The Jordan–Wigner solution of an XY model with three-spin terms on a hexagon

Each site has a spin ½ with Pauli matrices X, Y, Z, and a string is a product of these. Enclose the lowest eigenvalue E₀ of
  (a) H = X₁X₂ − X₂X₃ + X₃X₄ − X₄X₅ + X₅X₆ − X₁X₆ + 2Y₁Y₂ − Y₂Y₃ + 2Y₃Y₄ − Y₄Y₅ + 2Y₅Y₆ − Y₁Y₆ − 2X₁Z₂X₃ − X₂Z₃X₄ − 2X₃Z₄X₅ − X₄Z₅X₆ − 2X₁X₅Z₆ − Z₁X₂X₆
  (b) H = 2X₁X₂ + 2X₂X₃ + 2X₃X₄ + 2X₄X₅ + 2X₅X₆ + 2X₁X₆ − Y₁Y₂ − Y₂Y₃ − Y₃Y₄ − Y₄Y₅ − Y₅Y₆ − Y₁Y₆ − 2X₁Z₂X₃ − 2X₂Z₃X₄ − 2X₃Z₄X₅ − 2X₄Z₅X₆ − 2X₁X₅Z₆ − 2Z₁X₂X₆

Bounds, including intermediate ones, are rounded outwards (lower ones down, upper ones up). Percentages come from the rounded numbers as printed.

(a) Let aⱼ = Z₁⋯Zⱼ₋₁Xⱼ and bⱼ = Z₁⋯Zⱼ₋₁Yⱼ, which all anticommute and square to 1. The parity Π = Z₁Z₂Z₃Z₄Z₅Z₆ commutes with H. Then X₁X₂ = ia₂b₁, X₂X₃ = ia₃b₂, X₃X₄ = ia₄b₃, X₄X₅ = ia₅b₄, X₅X₆ = ia₆b₅, X₁X₆ = −ia₁b₆Π, Y₁Y₂ = ia₁b₂, Y₂Y₃ = ia₂b₃, Y₃Y₄ = ia₃b₄, Y₄Y₅ = ia₄b₅, Y₅Y₆ = ia₅b₆, Y₁Y₆ = −ia₆b₁Π, X₁Z₂X₃ = ia₃b₁, X₂Z₃X₄ = ia₄b₂, X₃Z₄X₅ = ia₅b₃, X₄Z₅X₆ = ia₆b₄, X₁X₅Z₆ = −ia₁b₅Π, Z₁X₂X₆ = −ia₂b₆Π. So H = Σ Mⱼₖ iaⱼbₖ in each sector. Rotating the a's and the b's separately makes M diagonal, so the levels are Σ ±ε over its singular values ε. The level −Σε has Π = sign det M, and each change of a sign flips Π.

For Π = 1, M = [[0, 2, 0, 0, 2, 1], [1, 0, −1, 0, 0, 1], [−2, −1, 0, 2, 0, 0], [0, −1, 1, 0, −1, 0], [0, 0, −2, −1, 0, 2], [1, 0, 0, −1, 1, 0]] and MMᵀ = [[9, 1, −2, −4, 2, 2], [1, 3, −2, −1, 4, 1], [−2, −2, 9, 1, −2, −4], [−4, −1, 1, 3, −2, −1], [2, 4, −2, −2, 9, 1], [2, 1, −4, −1, 1, 3]], with characteristic polynomial x⁶ − 36x⁵ + 435x⁴ − 2124x³ + 3837x² − 2898x + 784 = (x² − 9x + 7)²(x² − 18x + 16). Its roots x = ε² give
  ε² = 9/2 − √53/2, so 0.927 < ε < 0.928, twice
  ε² = 9/2 + √53/2, so 2.853 < ε < 2.854, twice
  ε² = 9 − √65, so 0.968 < ε < 0.969
  ε² = 9 + √65, so 4.13 < ε < 4.131
As det M = −28, the lowest mode must be excited. The lowest level is at least −0.928 − 0.969 − 2.854 − 2.854 − 4.131 + 0.927 = −10.809 and at most −10.803.

For Π = −1, M = [[0, 2, 0, 0, −2, −1], [1, 0, −1, 0, 0, −1], [−2, −1, 0, 2, 0, 0], [0, −1, 1, 0, −1, 0], [0, 0, −2, −1, 0, 2], [−1, 0, 0, −1, 1, 0]] and MMᵀ = [[9, 1, −2, 0, −2, −2], [1, 3, −2, −1, 0, −1], [−2, −2, 9, 1, −2, 0], [0, −1, 1, 3, −2, −1], [−2, 0, −2, −2, 9, 1], [−2, −1, 0, −1, 1, 3]], with characteristic polynomial x⁶ − 36x⁵ + 483x⁴ − 3024x³ + 9225x² − 12654x + 5476 = (x² − 6x + 4)(x² − 15x + 37)². Its roots x = ε² give
  ε² = 3 − √5, so 0.874 < ε < 0.875
  ε² = 3 + √5, so 2.288 < ε < 2.289
  ε² = 15/2 − √77/2, so 1.764 < ε < 1.765, twice
  ε² = 15/2 + √77/2, so 3.447 < ε < 3.448, twice
As det M = 74, the lowest mode must be excited. The lowest level is at least −1.765 − 1.765 − 2.289 − 3.448 − 3.448 + 0.874 = −11.841 and at most −11.835.

So −11.841 ≤ E₀ ≤ −11.835, and the ground state has Π = −1. The term-by-term bound, −24, is 103% deeper than this lower bound.

(b) For Π = 1, M = [[0, −1, 0, 0, 2, −2], [2, 0, −1, 0, 0, 2], [−2, 2, 0, −1, 0, 0], [0, −2, 2, 0, −1, 0], [0, 0, −2, 2, 0, −1], [1, 0, 0, −2, 2, 0]] and MMᵀ = [[9, −4, −2, 0, 2, 4], [−4, 9, −4, −2, 0, 2], [−2, −4, 9, −4, −2, 0], [0, −2, −4, 9, −4, −2], [2, 0, −2, −4, 9, −4], [4, 2, 0, −2, −4, 9]], with characteristic polynomial x⁶ − 54x⁵ + 1095x⁴ − 9908x³ + 34191x² − 4758x + 169 = (x − 13)²(x² − 14x + 1)². Its roots x = ε² give
  ε² = 13, so ε = √13, twice
  ε² = 7 − 4√3, so 0.267 < ε < 0.268, twice
  ε² = 7 + 4√3, so 3.732 < ε < 3.733, twice
As det M = 13, no mode need be excited. The lowest level is at least −0.268 − 0.268 − √13 − √13 − 3.733 − 3.733 = −4001/500 − 2√13 ≥ −15.214 and at most −15.209.

For Π = −1, M = [[0, −1, 0, 0, −2, 2], [2, 0, −1, 0, 0, −2], [−2, 2, 0, −1, 0, 0], [0, −2, 2, 0, −1, 0], [0, 0, −2, 2, 0, −1], [−1, 0, 0, −2, 2, 0]] and MMᵀ = [[9, −4, −2, 4, −2, −4], [−4, 9, −4, −2, 4, −2], [−2, −4, 9, −4, −2, 4], [4, −2, −4, 9, −4, −2], [−2, 4, −2, −4, 9, −4], [−4, −2, 4, −2, −4, 9]], with characteristic polynomial x⁶ − 54x⁵ + 1047x⁴ − 8884x³ + 33711x² − 55062x + 29241 = (x − 19)²(x − 9)(x − 3)²(x − 1). Its roots x = ε² give
  ε² = 19, so ε = √19, twice
  ε² = 9, so ε = 3
  ε² = 3, so ε = √3, twice
  ε² = 1, so ε = 1
As det M = 171, the lowest mode must be excited. The lowest level is −√3 − √3 − 3 − √19 − √19 + 1 = −2 − 2√3 − 2√19 ≈ −14.1819.

So −15.214 ≤ E₀ ≤ −15.209, and the ground state has Π = 1. The term-by-term bound, −30, is 97% deeper than this lower bound.